The saturation field of the spin-½ Heisenberg zigzag ladder with unequal legs

Each cell n ∈ ℤ has spins aₙ and bₙ of length ½ (ħ = 1), and

H = H₀ − h Sᶻ_total, with H₀ = Σₙ [−aₙ·bₙ − bₙ·aₙ₊₁ + aₙ·aₙ₊₁ + 0.75 bₙ·bₙ₊₁].

Bracket h_sat, the least h at which the polarized state is a ground state.

Bounds and percentage ranges are rounded outwards (lower ends down, upper ends up), sometimes with a tiny safety margin. Excesses come from the printed numbers.

The polarized state has ⟨H₀⟩ = −2 × 1/4 + 1/4 + 0.75 × 1/4 = −0.0625 per cell. A magnon (one spin lowered by a step) of momentum k costs an eigenvalue of h + T, where the Hermitian matrix T has

T_aa = cos k, T_bb = 0.25 + 0.75 cos k, T_ab = −0.5 (1 + e^(−ik)).

With u = cos k, det(h + T) = h² + 1.75uh + 0.25h + 0.75u² − 0.25u − 0.5. This is h(h + 2) at k = 0 and (h − 1)(h − 0.5) at k = π. Over all k, the largest root in h occurs at k = π. Below it a magnon lowers the energy, so h_sat ≥ h₁ = 1, where det(h + T) = 0.75(u + 1)².

For each spin let ν = ½ − Sᶻ and β = S⁺. Then, summing the quadratic form over sites, H = const + β†(h + T)β + V, with

V = Σₙ [−ν(aₙ)ν(bₙ) − ν(bₙ)ν(aₙ₊₁) + ν(aₙ)ν(aₙ₊₁) + 0.75 ν(bₙ)ν(bₙ₊₁)].

Magnons attract through ν(aₙ)ν(bₙ) and ν(bₙ)ν(aₙ₊₁), so h₁ might not suffice.

N magnons that change H₀ by E prove h_sat ≥ −E/N. On Bloch sums of the magnon pairs a₁b₁, a₁b₂, b₁a₂ and b₁a₃ with momentum 0, H₀ changes by [[−0.75, 0.875, 0.875, 0], [0.875, 0.25, 0, 0], [0.875, 0, −0.75, 0.875], [0, 0, 0.875, 0.25]], with lowest level at most −1.9698, so h_sat ≥ 0.9849, not yet above h₁. Each row below limits the span from the first magnon to the last, in sites ordered a₁, b₁, a₂, …, which cramps the larger N.

N | greatest span | states | momentum | mean span | h_sat ≥ | above h₁?
2 | 48 | 96 | 0 | 1.6 | 1.0166 | yes
3 | 24 | 552 | π | 11.9 | 1.0084 | yes
4 | 16 | 1120 | 0 | 10.4 | 0.9988 | no
5 | 12 | 990 | π | 9.8 | 0.8898 | no
6 | 12 | 1584 | 0 | 10.4 | 0.8440 | no

The two magnons favour a₁b₁ (39%), b₁a₂ (39%) and a₁b₂ (8.5%), with the rest spread over other configurations.

From above, H is the sum of the translates of

K = −(1/2) (a₁·b₁ + a₂·b₂) − b₁·a₂ + a₁·a₂ + (3/4) b₁·b₂ − h[(1/2) (aᶻ₁ + aᶻ₂ + bᶻ₁ + bᶻ₂)],

whose polarized state lies below all its states with 1, 2, 3 and 4 magnons beyond h ≈ 1.201, 1.25000, 0.400 and 0.000, so h_sat ≤ 1.25001. Longer runs of sites, and added terms that cancel between translates, give these upper bounds:

best cluster tried of each length | equal shares | best terms added | excess over 1.0166 | time
a₁…b₂ | 1.25001 | 1.25001 | 23% | 0.03 s
a₁…a₃ | 1.246 | 1.122 | 10% | 0.04 s
a₁…b₃ | 1.310 | 1.120 | 10% | 0.05 s
a₁…a₄ | 1.312 | 1.067 | 5.0% | 0.08 s
a₁…b₄ | 1.306 | 1.067 | 5.0% | 0.2 s
a₁…a₅ | 1.282 | 1.041 | 2.4% | 2 s

So 1.0166 ≤ h_sat ≤ 1.041, which exceeds h₁ by 1.6 to 4.1%. The lower bound comes from the row with N = 2 and greatest span 48, and the upper from the row a₁…a₅, by separate certificates that are not printed.

With coupling g on bₙ·bₙ₊₁, and 2, 3 and 4 magnons kept within spans of only 32, 16 and 10 sites, which can understate or hide their binding:

g | h₁ | reached at | from 2 to 4 magnons | best upper bound on a₁…b₄
0.375 | 1 | k = π | not needed | 1.0001
1.125 | 67 − 12√30 ≈ 1.2733 | k ≈ 0.876π | 1.3674 (N = 2) | 1.4309
1.5 | 2 | k = π | not needed | 2.0001
2.25 | 3.5 | k = π | not needed | 3.5001
3 | 5 | k = π | not needed | 5.0001